The curvature of the energy in N for hard-core bosons on a graph of five sites and six bonds

The bonds ⟨ij⟩ are 1–2, 1–3, 2–3, 2–4, 3–4, 3–5. N bosons, at most one to a site, have H = Σ [V nᵢnⱼ − t(bᵢ†bⱼ + bⱼ†bᵢ)]. With E(N) the lowest eigenvalue, is G = E(N + 1) + E(N − 1) − 2E(N) positive?
  (a) N = 3; t = 1; V = −2
  (b) N = 3; t = 1; V = 4

Bounds are rounded outwards (lower ones down, upper ones up). Percentages come from the rounded numbers as printed.

(a) Take N = 2. No off-diagonal element is positive, so by Perron–Frobenius some ground state is nonnegative and has every symmetry. Up to the site permutation (1 4), the amplitudes (with their weights) are ψ₁ on 11000 (2), ψ₂ on 10100 (2), ψ₃ on 10010 (1), ψ₄ on 10001 (2), ψ₅ on 01100 (1), ψ₆ on 01001 (1), ψ₇ on 00101 (1). The weight w counts the configurations that share an amplitude. H is symmetric for the squared norm Σ wψ², and ⟨H⟩ = Σ wψ(Hψ)/Σ wψ². On the amplitudes, H acts as
  (Hψ)₁ = −2ψ₁ − ψ₂ − ψ₃ − ψ₅
  (Hψ)₂ = −ψ₁ − 2ψ₂ − ψ₃ − ψ₄ − ψ₅
  (Hψ)₃ = −2ψ₁ − 2ψ₂
  (Hψ)₄ = −ψ₂ − ψ₆ − ψ₇
  (Hψ)₅ = −2ψ₁ − 2ψ₂ − 2ψ₅ − ψ₆
  (Hψ)₆ = −2ψ₄ − ψ₅ − ψ₇
  (Hψ)₇ = −2ψ₄ − ψ₆ − 2ψ₇
For any positive ψ, the lowest level is a weighted average of the entry-by-entry ratios Hψ/ψ, as the overlap of ψ with that nonnegative ground state shows. So the least ratio is a lower bound (Barta), while ⟨H⟩ is an upper bound. ψ = (28, 30, 22, 10, 39, 13, 10) gives Hψ = (−147, −159, −116, −53, −207, −69, −53), with ratios of about −5.25, −5.3, −5.27, −5.3, −5.31, −5.31, −5.3. The least gives E(2) ≥ −69/13 ≥ −5.3077, and ⟨H⟩ = (−8232 − 9540 − 2552 − 1060 − 8073 − 897 − 530)/(1568 + 1800 + 484 + 200 + 1521 + 169 + 100) ≤ −5.2865.

Take N = 3. The amplitudes (with their weights) are ψ₁ on 11100 (2), ψ₂ on 11010 (1), ψ₃ on 11001 (2), ψ₄ on 10110 (1), ψ₅ on 10101 (2), ψ₆ on 10011 (1), ψ₇ on 01101 (1). Now
  (Hψ)₁ = −6ψ₁ − ψ₂ − ψ₃ − ψ₄
  (Hψ)₂ = −2ψ₁ − 4ψ₂ − ψ₄
  (Hψ)₃ = −ψ₁ − 2ψ₃ − ψ₅ − ψ₆ − ψ₇
  (Hψ)₄ = −2ψ₁ − ψ₂ − 4ψ₄ − ψ₆
  (Hψ)₅ = −ψ₃ − 4ψ₅ − ψ₆ − ψ₇
  (Hψ)₆ = −2ψ₃ − ψ₄ − 2ψ₅
  (Hψ)₇ = −2ψ₃ − 2ψ₅ − 4ψ₇
ψ = (37, 27, 11, 29, 8, 9, 10) gives Hψ = (−289, −211, −86, −226, −62, −67, −78), with ratios of about −7.81, −7.81, −7.82, −7.79, −7.75, −7.44, −7.8. The least gives E(3) ≥ −86/11 ≥ −7.8182, and ⟨H⟩ = (−21386 − 5697 − 1892 − 6554 − 992 − 603 − 780)/(2738 + 729 + 242 + 841 + 128 + 81 + 100) ≤ −7.8007.

Take N = 4. The amplitudes (with their weights) are ψ₁ on 11110 (1), ψ₂ on 11101 (2), ψ₃ on 11011 (1), ψ₄ on 10111 (1). Now
  (Hψ)₁ = −10ψ₁ − ψ₃
  (Hψ)₂ = −8ψ₂ − ψ₃ − ψ₄
  (Hψ)₃ = −ψ₁ − 2ψ₂ − 4ψ₃ − ψ₄
  (Hψ)₄ = −2ψ₂ − ψ₃ − 6ψ₄
ψ = (28, 5, 7, 4) gives Hψ = (−287, −51, −70, −41), with ratios −10.25, −10.2, −10, −10.25. The least gives E(4) ≥ −41/4 = −10.25, and ⟨H⟩ = (−8036 − 510 − 490 − 164)/(784 + 50 + 49 + 16) = −9200/899 ≤ −10.2335.

Hence G ≥ −10.25 − 5.3077 − 2·(−7.8007) = 0.0437 and G ≤ −10.2335 − 5.2865 − 2·(−7.8182) = 0.1164, a range of 89% of the uncertified numerical value 0.0813. So G > 0, and at any chemical potential μ strictly between −2.493 and −2.4493, E − μN is lower at N = 3 than at 2 or 4.

(b) Take N = 2. Up to the site permutation (1 4), the amplitudes (with their weights) are ψ₁ on 11000 (2), ψ₂ on 10100 (2), ψ₃ on 10010 (1), ψ₄ on 10001 (2), ψ₅ on 01100 (1), ψ₆ on 01001 (1), ψ₇ on 00101 (1). Now
  (Hψ)₁ = 4ψ₁ − ψ₂ − ψ₃ − ψ₅
  (Hψ)₂ = −ψ₁ + 4ψ₂ − ψ₃ − ψ₄ − ψ₅
  (Hψ)₃ = −2ψ₁ − 2ψ₂
  (Hψ)₄ = −ψ₂ − ψ₆ − ψ₇
  (Hψ)₅ = −2ψ₁ − 2ψ₂ + 4ψ₅ − ψ₆
  (Hψ)₆ = −2ψ₄ − ψ₅ − ψ₇
  (Hψ)₇ = −2ψ₄ − ψ₆ + 4ψ₇
ψ = (5, 8, 12, 22, 9, 29, 12) gives Hψ = (−9, −16, −26, −49, −19, −65, −25), with ratios of about −1.8, −2, −2.17, −2.23, −2.11, −2.24, −2.08. The least gives E(2) ≥ −65/29 ≥ −2.2414, and ⟨H⟩ = (−90 − 256 − 312 − 2156 − 171 − 1885 − 300)/(50 + 128 + 144 + 968 + 81 + 841 + 144) = −2585/1178 ≤ −2.1943.

Take N = 3. The amplitudes (with their weights) are ψ₁ on 11100 (2), ψ₂ on 11010 (1), ψ₃ on 11001 (2), ψ₄ on 10110 (1), ψ₅ on 10101 (2), ψ₆ on 10011 (1), ψ₇ on 01101 (1). Now
  (Hψ)₁ = 12ψ₁ − ψ₂ − ψ₃ − ψ₄
  (Hψ)₂ = −2ψ₁ + 8ψ₂ − ψ₄
  (Hψ)₃ = −ψ₁ + 4ψ₃ − ψ₅ − ψ₆ − ψ₇
  (Hψ)₄ = −2ψ₁ − ψ₂ + 8ψ₄ − ψ₆
  (Hψ)₅ = −ψ₃ + 8ψ₅ − ψ₆ − ψ₇
  (Hψ)₆ = −2ψ₃ − ψ₄ − 2ψ₅
  (Hψ)₇ = −2ψ₃ − 2ψ₅ + 8ψ₇
ψ = (1, 1, 5, 3, 3, 19, 2) gives Hψ = (3, 3, −5, 2, −2, −19, 0), with ratios of about 3, 3, −1, 0.67, −0.67, −1, 0. The least gives E(3) ≥ −1, and ⟨H⟩ = (6 + 3 − 50 + 6 − 12 − 361)/(2 + 1 + 50 + 9 + 18 + 361 + 4) = −408/445 ≤ −0.9168.

Take N = 4. The amplitudes (with their weights) are ψ₁ on 11110 (1), ψ₂ on 11101 (2), ψ₃ on 11011 (1), ψ₄ on 10111 (1). Now
  (Hψ)₁ = 20ψ₁ − ψ₃
  (Hψ)₂ = 16ψ₂ − ψ₃ − ψ₄
  (Hψ)₃ = −ψ₁ − 2ψ₂ + 8ψ₃ − ψ₄
  (Hψ)₄ = −2ψ₂ − ψ₃ + 12ψ₄
ψ = (3, 6, 38, 11) gives Hψ = (22, 47, 278, 82), with ratios of about 7.33, 7.83, 7.32, 7.45. The least gives E(4) ≥ 139/19 ≥ 7.3157, and ⟨H⟩ = (66 + 564 + 10564 + 902)/(9 + 72 + 1444 + 121) = 6048/823 ≤ 7.3488.

Hence G ≥ 7.3157 − 2.2414 − 2·(−0.9168) = 6.9079 and G ≤ 7.3488 − 2.1943 − 2·(−1) = 7.1545, a range of 3.5% of the numerical value 7.027. So G > 0, and at any chemical potential μ strictly between 1.3246 and 8.2325, E − μN is lower at N = 3 than at 2 or 4.